Moment bounds for two spin-3/2 ions joined by a ligand at 120°

The cluster has eight orbitals and 10 electrons, with model parameters in eV:
- ions A and B: orbitals d₁, d₂ and d₃ at ε = −18; U = 8, J = 1
- ligand L: orbitals x and y at ε = −8; U = 4, J = 0.8
Each atom has Σ εᵢnᵢ + U Σ nᵢ↑nᵢ↓, plus Kanamori's (U − 5J/2)nᵢnⱼ − 2J Sᵢ·Sⱼ + J(c†ᵢ↑c†ᵢ↓cⱼ↓cⱼ↑ + h.c.) for each pair of its orbitals. The hopping −t Σσ (c†ᵢσ cⱼσ + h.c.) has t = 1.3 for A(d₁)–L(x); t = −1.3 for B(d₁)–L(x); t = 0.75 for A(d₁)–L(y) and B(d₁)–L(y).

E(S) is this finite model's lowest energy with total spin S, measured from −94 eV, the rounded minimum without hopping. Do high-degree operators on single atoms or bilinears between atoms give the better lower bound?

Bounds are rounded outwards (lower ones down, upper ones up). Gaps and percentages come from the printed numbers, and those marked ≤ are rounded up.

Writing n(s) for n electrons with spin s, the interacting atoms have these lowest energies at and near their fillings:
- A and B: 2(0) at −29; 2(1) at −31; 3(1/2) at −36; 3(3/2) at −39; 4(0) at −35; 4(1) at −37
- L: 2(0) at −12.8; 2(1) at −14.4; 3(1/2) at −16; 4(0) at −16

Without hopping, a lowest state has 3(3/2) on A, 4(0) on L and 3(3/2) on B, at −39 − 16 − 39. With it, numerical eigenvectors give E(0) ≤ −1.5568, E(1) ≤ −1.5479, E(2) ≤ −1.5295 and E(3) ≤ −1.5004. For certified lower bounds we minimize ⟨H⟩ over symmetric moments that make ⟨X†Y⟩ positive semidefinite for X and Y in one list for the whole cluster, in a state annihilated by Σnᵢ − 10, by the total Sᶻ − S and S⁺, and by operators that lead to an impossible sector. The list always has 1, c, c† and the bilinears within each atom.

One route adds the bilinears between atoms, which gives the D, Q and G conditions. The other makes each interacting atom's density matrix positive, and adds the spin-½ parts of its cubic operators c†cc and quintic ones c†c†ccc, with adjoints, in which just one orbital, a hopping one, appears an odd number of times. For example, with A's orbitals numbered in order, the commutator of c₁↑ with that atom's energy is −18c₁↑ + 8n₁↓c₁↑ + 5n₂↑c₁↑ + 6n₂↓c₁↑ − S⁻₂c₁↓ + c†₁↓c₂↓c₂↑ + 5n₃↑c₁↑ + 6n₃↓c₁↑ − S⁻₃c₁↓ + c†₁↓c₃↓c₃↑. Spin dressing adds Sᶻc↑ + S⁻c↓, with an ion's spin and another atom's hopping electron.

constraints | moments for each S | seconds | E(0) ≥ | E(1) ≥ | E(2) ≥ | gap/|E(0)|
atomic density matrices | 125, 249, 249 | 0.4 | −2.511 | −2.511 | −2.276 | 61%
those + cubic | 245, 489, 489 | 1.5 | −1.778 | −1.765 | −1.695 | 14%
those + cubic + quintic | 885, 1769, 1769 | 19 | −1.735 | −1.723 | −1.671 | 11%
DQG | 159, 364, 364 | 0.8 | −1.6146 | −1.5998 | −1.5340 | 3.7%
DQG + atomic density matrices | 201, 447, 447 | 1.8 | −1.5726 | −1.5631 | −1.5334 | 1.0%
both routes | 921, 1887, 1887 | 23 | −1.5620 | −1.5548 | −1.5304 | 0.33%
both + spin dressing | 1124, 2343, 2343 | 41 | −1.5594 | −1.5516 | −1.5303 | 0.17%

For the singlet, which hopping takes down to −1.56 eV, the atomic route leaves 3.1 times the gap that DQG does. The trial states put the triplet 8.9 meV above the singlet, and the table proves at least 5.2 meV. These are some uncertified optimal moments for S = 0, each rounded on its own, where a hop is Σσ (c†c + h.c.).

mean of | first row | with cubic | DQG | last row | trial state, symmetrized
electrons in A(d₁) | 1.000 | 1.123 | 1.208 | 1.194 | 1.195
electrons in A(d₂) | 1.206 | 1.063 | 1.031 | 1.001 | 1.000
electrons in L(x) | 1.364 | 1.638 | 1.555 | 1.689 | 1.691
electrons in L(y) | 1.821 | 1.863 | 1.905 | 1.918 | 1.919
electrons in B(d₁) | 1.000 | 1.123 | 1.208 | 1.194 | 1.195
electrons in B(d₂) | 1.202 | 1.063 | 1.031 | 1.001 | 1.000
spin squared on A | 3.030 | 3.292 | 3.244 | 3.399 | 3.403
spin squared on B | 3.044 | 3.292 | 3.244 | 3.399 | 3.403
hop A(d₁)–L(x) | 1.317 | 0.824 | 0.809 | 0.748 | 0.745
hop A(d₁)–L(y) | 0.477 | 0.473 | 0.299 | 0.333 | 0.333
hop L(x)–B(d₁) | −1.317 | −0.824 | −0.809 | −0.748 | −0.745
hop L(y)–B(d₁) | 0.477 | 0.473 | 0.299 | 0.333 | 0.333
spin product of A and B | −2.732 | −3.101 | −3.051 | −3.263 | −3.267

Scaling every hopping changes the comparison as follows.

S | factor | E(S) ≤ | with cubic | gap | DQG | gap
0 | 0.25 | −0.13491 | −0.1390 | 3.0% | −0.13499 | 0.059%
0 | 0.5 | −0.4887 | −0.5314 | 8.7% | −0.4908 | 0.43%
0 | 2 | −4.3193 | −5.067 | 17% | −4.517 | 4.6%
0 | 4 | −13.1328 | −13.569 | 3.3% | −13.368 | 1.8%
1 | 0.25 | −0.13480 | −0.1386 | 2.8% | −0.13488 | 0.059%
1 | 0.5 | −0.4875 | −0.5281 | 8.3% | −0.4896 | 0.43%
1 | 2 | −4.2810 | −5.028 | 17% | −4.510 | 5.3%
1 | 4 | −13.1387 | −13.516 | 2.9% | −13.286 | 1.1%
2 | 0.25 | −0.13458 | −0.1376 | 2.2% | −0.13460 | ≤0.02%
2 | 0.5 | −0.48504 | −0.5156 | 6.3% | −0.48536 | 0.066%
2 | 2 | −4.1934 | −4.821 | 15% | −4.2455 | 1.2%
2 | 4 | −12.1094 | −12.607 | 4.1% | −12.1901 | 0.67%